Where Temple's bound loses for ¹Σg⁺, ³Σu⁺ and ¹Σu⁺ in two electrons on charges 1/2, 1 and 1/2 (line, R = 4 bohr)

Two electrons move in the continuum around fixed point charges: X(1), X(2) and X(3) lie on a line in that order, with spacing R, where R = 4. In atomic units Ĥ = h₁ + h₂ + 1/r₁₂, with h = −∇²/2 − (1/2)/r_X(1) − 1/r_X(2) − (1/2)/r_X(3). Energies omit the Coulomb energy among the centres, 2·(1/2)/4 + (1/4)/8 = 0.28125. The point group is D∞h, of whose rotations about the z axis only multiples of 45° are used to sort the states. In each of the sectors ¹Σg⁺ (totally symmetric), ³Σu⁺ (transforming like z) and ¹Σu⁺, the levels are E₀ ≤ E₁ ≤ …, with each multiplet counted once. How is a trial function's residual spread over kinetic energy, and what does weighting it gain?

Bounds are rounded outwards (lower ones and ρ down, upper ones up), and gaps and percentages come from the printed numbers. Gaps, w and w·m are rounded up, and shares of ‖r‖² down.

Certified lower bounds on the levels of h include −0.7516 (1σg), −0.4307 (1σu), −0.3773 (2σg), −0.2422 (3σg), −0.1982 (2σu) and −0.1501 (3σu). Their sums bound the levels of Ĥ, as the repulsion is positive. Bazley's projection, 1/r₁₂ ≥ (Q r₁₂ Q)⁻¹ with Q spanned by the pairs of 43 orbitals, restores part of it:

sector | some low configurations without repulsion | Bazley's E₀ ≥ | Bazley's E₁ ≥
¹Σg⁺ | (1σg)² −1.5032, 1σg 2σg −1.1289, 1σg 3σg −0.9938 | −1.0428 | −0.8662
³Σu⁺ | 1σg 1σu −1.1823, 1σg 2σu −0.9498, 1σg 3σu −0.9017 | −0.9473 | −0.8496
¹Σu⁺ | 1σg 1σu −1.1823, 1σg 2σu −0.9498, 1σg 3σu −0.9017 | −0.9245 | −0.8496

For a normalized ψ of K symmetrized correlated Gaussians, λ = ⟨Ĥ⟩ is an upper bound and r = (Ĥ − λ)ψ is the residual. If λ < ρ ≤ E₁, then (Ĥ − E₀)(Ĥ − ρ) ≥ 0, which gives Temple's E₀ ≥ λ − ‖r‖²/(ρ − λ). Even with half its kinetic energy, h is certified to stay above −1.34. So with T the electrons' kinetic energy and any s > 0, Ĥ + c ≥ (T + s)/2 for c = 2.68 + s/2. Dividing the product by Ĥ + c discounts the residual's short wavelengths, and gives the weighted bound E₀ ≥ λ − μ(ρ + c)/(ρ − λ) for a certified μ ≥ 2⟨r|(T + s)⁻¹|r⟩. Both norms are rounded up far enough to cover the rounding of λ.

Both norms come from m(t) = ⟨r|exp(−tT)|r⟩, in which kinetic energies above about 1/t are damped: ‖r‖² = m(0), and μ must be at least 2∫exp(−st)m(t)dt over t > 0. That integrand is convex, so trapezoids overestimate it, and any μ ≥ Σ w·m will do. The weight w is exp(−st) times the lengths of the intervals beside t, with 2/s for the unbounded one. Each sector's first table has m for several bases, and that sum for the largest, all rounded up. Its second compares some smaller bases' gaps with their error, estimated by the height δ of their λ above the best one.

¹Σg⁺ has ρ = −0.867, s = 1 and c = 3.18:

t | m, K = 16 | m, K = 64 | m, K = 256 | w | w·m
0 | 0.0776 | 0.0131 | 0.00293 | 5.00×10⁻⁶ | 1.47×10⁻⁸
5×10⁻⁶ | not computed | not computed | 0.000154 | 2.00×10⁻⁵ | 3.08×10⁻⁹
2×10⁻⁵ | not computed | not computed | 3.31×10⁻⁵ | 9.50×10⁻⁵ | 3.15×10⁻⁹
0.0001 | not computed | 0.00173 | 9.00×10⁻⁶ | 0.000480 | 4.32×10⁻⁹
0.0005 | not computed | 0.000673 | 3.32×10⁻⁶ | 0.00190 | 6.31×10⁻⁹
0.002 | 0.0134 | 0.000223 | 1.50×10⁻⁶ | 0.00949 | 1.43×10⁻⁸
0.01 | 0.00544 | 6.70×10⁻⁵ | 5.76×10⁻⁷ | 0.0476 | 2.75×10⁻⁸
0.05 | 0.00170 | 1.64×10⁻⁵ | 2.01×10⁻⁷ | 0.181 | 3.64×10⁻⁸
0.2 | 0.000426 | 4.41×10⁻⁶ | 5.84×10⁻⁸ | 0.778 | 4.55×10⁻⁸
1 | 5.68×10⁻⁵ | 5.30×10⁻⁷ | 6.52×10⁻⁹ | 1.04 | 6.79×10⁻⁹

The sum is at most 1.63×10⁻⁷. With μ = 1.63×10⁻⁷ and λ = −1.03236577 the gap is 1.63×10⁻⁷·2.313/0.16536577 ≤ 0.00000228, against Temple's 0.00293/0.16536577 ≤ 0.0178. So E₀ ∈ [−1.03236805, −1.03236577].

K | λ | δ | ‖r‖² | μ | Temple gap/δ | weighted gap/δ
1 | −0.942 | 0.0904 | 0.363 | 0.133 | 54 | 45
2 | −1.001 | 0.0314 | 0.343 | 0.0510 | 82 | 28
4 | −1.017 | 0.0154 | 0.246 | 0.0264 | 106 | 26
8 | −1.0287 | 0.00367 | 0.146 | 0.00681 | 246 | 27

³Σu⁺ has ρ = −0.85, s = 1 and c = 3.18:

t | m, K = 16 | m, K = 64 | m, K = 256 | w | w·m
0 | 0.0698 | 0.0107 | 0.00263 | 5.00×10⁻⁶ | 1.32×10⁻⁸
5×10⁻⁶ | not computed | not computed | 0.000149 | 2.00×10⁻⁵ | 2.98×10⁻⁹
2×10⁻⁵ | not computed | not computed | 3.31×10⁻⁵ | 9.50×10⁻⁵ | 3.15×10⁻⁹
0.0001 | not computed | 0.00128 | 1.12×10⁻⁵ | 0.000480 | 5.38×10⁻⁹
0.0005 | not computed | 0.000454 | 4.55×10⁻⁶ | 0.00190 | 8.65×10⁻⁹
0.002 | 0.0117 | 0.000165 | 2.06×10⁻⁶ | 0.00949 | 1.96×10⁻⁸
0.01 | 0.00391 | 5.14×10⁻⁵ | 7.89×10⁻⁷ | 0.0476 | 3.76×10⁻⁸
0.05 | 0.00127 | 1.56×10⁻⁵ | 2.23×10⁻⁷ | 0.181 | 4.04×10⁻⁸
0.2 | 0.000422 | 4.62×10⁻⁶ | 4.53×10⁻⁸ | 0.778 | 3.53×10⁻⁸
1 | 6.32×10⁻⁵ | 5.23×10⁻⁷ | 3.67×10⁻⁹ | 1.04 | 3.82×10⁻⁹

The sum is at most 1.71×10⁻⁷. With μ = 1.71×10⁻⁷ and λ = −0.94593752 the gap is 1.71×10⁻⁷·2.33/0.09593752 ≤ 0.00000416, against Temple's 0.00263/0.09593752 ≤ 0.0275. So E₀ ∈ [−0.94594168, −0.94593752].

K | λ | δ | ‖r‖² | μ | Temple gap/δ | weighted gap/δ
2 | −0.911 | 0.0349 | 0.285 | 0.0454 | 134 | 50
4 | −0.934 | 0.0119 | 0.208 | 0.0166 | 208 | 39
8 | −0.9428 | 0.00314 | 0.128 | 0.00544 | 439 | 43

¹Σu⁺ has ρ = −0.85, s = 1 and c = 3.18:

t | m, K = 16 | m, K = 64 | m, K = 256 | w | w·m
0 | 0.0860 | 0.0155 | 0.00299 | 5.00×10⁻⁶ | 1.50×10⁻⁸
5×10⁻⁶ | not computed | not computed | 0.000173 | 2.00×10⁻⁵ | 3.46×10⁻⁹
2×10⁻⁵ | not computed | not computed | 3.36×10⁻⁵ | 9.50×10⁻⁵ | 3.20×10⁻⁹
0.0001 | not computed | 0.00179 | 9.43×10⁻⁶ | 0.000480 | 4.53×10⁻⁹
0.0005 | not computed | 0.000570 | 3.76×10⁻⁶ | 0.00190 | 7.15×10⁻⁹
0.002 | 0.0163 | 0.000225 | 1.79×10⁻⁶ | 0.00949 | 1.70×10⁻⁸
0.01 | 0.00550 | 6.72×10⁻⁵ | 6.36×10⁻⁷ | 0.0476 | 3.03×10⁻⁸
0.05 | 0.00184 | 1.88×10⁻⁵ | 2.05×10⁻⁷ | 0.181 | 3.72×10⁻⁸
0.2 | 0.000574 | 5.54×10⁻⁶ | 5.99×10⁻⁸ | 0.778 | 4.67×10⁻⁸
1 | 6.45×10⁻⁵ | 6.46×10⁻⁷ | 7.44×10⁻⁹ | 1.04 | 7.74×10⁻⁹

The sum is at most 1.73×10⁻⁷. With μ = 1.73×10⁻⁷ and λ = −0.92248593 the gap is 1.73×10⁻⁷·2.33/0.07248593 ≤ 0.00000557, against Temple's 0.00299/0.07248593 ≤ 0.0413. So E₀ ∈ [−0.92249150, −0.92248593].

K | λ | δ | ‖r‖² | μ | Temple gap/δ | weighted gap/δ
2 | −0.886 | 0.0365 | 0.320 | 0.0457 | 244 | 81
4 | −0.911 | 0.0115 | 0.229 | 0.0178 | 326 | 59
8 | −0.9195 | 0.00299 | 0.148 | 0.00500 | 712 | 56

At most 2.72 m(t) of ‖r‖² can lie at kinetic energies T < 1/t, so the rest lies higher. That share is shown for the largest basis, using a lower bound on its ‖r‖². The table also gives the factors by which the error and the two norms fall as K grows, and the enclosure's width relative to the ionization energy (the ion's ground energy, from a separate trial function, less this level's upper bound: −0.751 + 1.032 = 0.281 for ¹Σg⁺, −0.751 + 0.945 = 0.194 for ³Σu⁺, −0.751 + 0.922 = 0.171 for ¹Σu⁺).

sector | share of ‖r‖² | K | δ falls by | μ by | ‖r‖² by | width | seconds for the largest basis
¹Σg⁺ | 1 − 2.72·0.000154/0.00291 ≥ 85% at T > 200000 | 2 → 8 | 8.6 | 7.5 | 2.3 | 0.00081% | 39
³Σu⁺ | 1 − 2.72·0.000149/0.00262 ≥ 84% at T > 200000 | 2 → 8 | 11 | 8.3 | 2.2 | 0.0021% | 37
¹Σu⁺ | 1 − 2.72·0.000173/0.00297 ≥ 84% at T > 200000 | 2 → 8 | 12 | 9.1 | 2.2 | 0.0033% | 36